A donor with three different masses

The masses along x, y and z are 1, 1.25 and 4. In effective atomic units H = ½p_x² + 0.4p_y² + 0.125p_z² − 1/r. Enclose E, the second level with odd parity under x → −x, odd parity under y → −y and odd parity under z → −z, in the 3D continuum.

Bounds are rounded outwards (lower ones down, upper ones up). Gaps and percentages come from the printed numbers.

Lowering every inverse mass to 0.25 leaves a Coulomb level with n = 5, so E ≥ −1/(2·0.25·5²) ≥ −0.08000.

To prove E ≥ ε, show that H − ε has at most one negative eigenvalue. For a share t of the kinetic energy, write H − ε = [t(p² + λ²)/2 − 1/r] + W. The bracket is diagonal in the Sturmians, which are Coulomb functions with the common exponent λ and ⟨1/r⟩ = 1. Its entries are tλn − 1, with n = radial nodes + ℓ + 1, so only the first few are negative. W is a sum of squares ‖Xψ‖². Projecting each Xψ on a few Sturmians can only lower it, and leaves a finite matrix (Bazley–Fox).

Take t = 0.25, λ = 0.6 and ε = −0.04501, so that W = 0.375p_x² + 0.275p_y² + 0.00001. Drop the last term, which is positive. Let c₁ to c₅ be ψ's coefficients on (nℓ, abs(m)) = (4f, 2), (5f, 2), (6f, 2), (6h, 4), (6h, 2). The bracket is nonnegative on all others, and on these it gives
  −0.4c₁² − 0.25c₂² − 0.1c₃² − 0.1c₄² − 0.1c₅².
Projected on n ≤ 5, the term in p_x² adds
  0.2829(c₁ + (5√2/44)c₂ − (1/11)c₃ − (7√15/44)c₄ + (7√5/44)c₅)²
  + 0.1534(c₂ + (√2/3)c₃ + (√30/30)c₄ − (√10/30)c₅)²
  + 0.1125(c₃)²
  + 0.1125(c₄)²
  + 0.1125(c₅)².
The term in p_y² adds
  0.2074(c₁ + (5√2/44)c₂ − (1/11)c₃ + (7√15/44)c₄ + (7√5/44)c₅)²
  + 0.1125(c₂ + (√2/3)c₃ − (√30/30)c₄ − (√10/30)c₅)²
  + 0.08250(c₃)²
  + 0.08250(c₄)²
  + 0.08250(c₅)².
The sum has the diagonal 0.0903, 0.0286, 0.158, 0.290, 0.160. Eliminating c₅ down to c₁ gives the pivots 0.160, 0.288, 0.153, −0.063, 0.021. With only one negative pivot, E ≥ −0.04501.

Now every square is projected on n ≤ N + 1 and ℓ ≤ max ℓ + 1. The upper bound is Rayleigh–Ritz's on n ≤ N, with its own λ, and both are checked in interval arithmetic.
N | max ℓ | functions | λ | t | lower | upper | gap/binding | seconds, given λ
5 | 4 | 2 | 0.55 | 0.24 | −0.0413 | −0.0292 | 0.37 | 0.06
6 | 5 | 5 | 0.55 | 0.24 | −0.0367 | −0.0302 | 0.20 | 0.05
8 | 7 | 14 | 0.55 | 0.22 | −0.03376 | −0.03254 | 0.037 | 0.05
10 | 9 | 30 | 0.55 | 0.21 | −0.033212 | −0.03300 | 0.0064 | 0.05
13 | 12 | 70 | 0.55 | 0.21 | −0.0331438 | −0.0331344 | 2.8e-4 | 0.06
17 | 13 | 154 | 0.55 | 0.21 | −0.03314071 | −0.03313994 | 2.3e-5 | 0.1
23 | 15 | 336 | 0.55 | 0.21 | −0.033140435 | −0.033140363 | 2.2e-6 | 0.3
31 | 18 | 672 | 0.55 | 0.21 | −0.0331404117 | −0.0331404051 | 2.0e-7 | 1
The binding energy obeys 0.0331404051 ≤ −E ≤ 0.0331404117, and relative gaps use its lower end. The earlier lower bounds fall short of the best upper one by 141% (heaviest mass) and 36% (the worked projection).

At N = 17 and ε = −0.03314071, W = 0.395p_x² + 0.295p_y² + 0.02p_z² + 0.00137821. Without the term in p_x², the bound is −0.055; without p_y², the bound is −0.050; without p_z², the bound is −0.0349.

Keeping only the lowest angular momenta, at N = 17 and the same λ, with t searched afresh:
max ℓ | its weight in ψ at N = 31 (uncertified) | lower | upper
3 | 0.8347 | −0.0379 | −0.0292
5 | 0.1336 | −0.0346 | −0.03214
7 | 0.0271 | −0.03333 | −0.03293
9 | 0.0041 | −0.033161 | −0.033108
11 | 4.9e-4 | −0.0331426 | −0.0331364

The best Ritz function's moments (uncertified) are ⟨1/r⟩ ≈ 0.0663, ⟨x²⟩ ≈ 147, ⟨y²⟩ ≈ 132, ⟨z²⟩ ≈ 108, ⟨p_x²⟩ ≈ 0.0245, ⟨p_y²⟩ ≈ 0.0283 and ⟨p_z²⟩ ≈ 0.0767.

Other levels, bounded the same way:
sector | level | lower | upper | level − E ≥ | ≤
even in x, even in y, even in z | 1 | −0.812996 | −0.812908 | −0.779856 | −0.779767
even in x, even in y, odd in z | 1 | −0.279484 | −0.279479 | −0.246344 | −0.246338
even in x, odd in y, even in z | 1 | −0.180998 | −0.180996 | −0.147858 | −0.147855
odd in x, odd in y, odd in z | 1 | −0.049694 | −0.049693 | −0.016554 | −0.016552

Varying the mass along z:
mass along z | binding at least | at most
1.2 | 0.022870 | 0.022872
2.8 | 0.029832 | 0.029833
4 | 0.033140 | 0.033141
5.6 | 0.036453 | 0.036455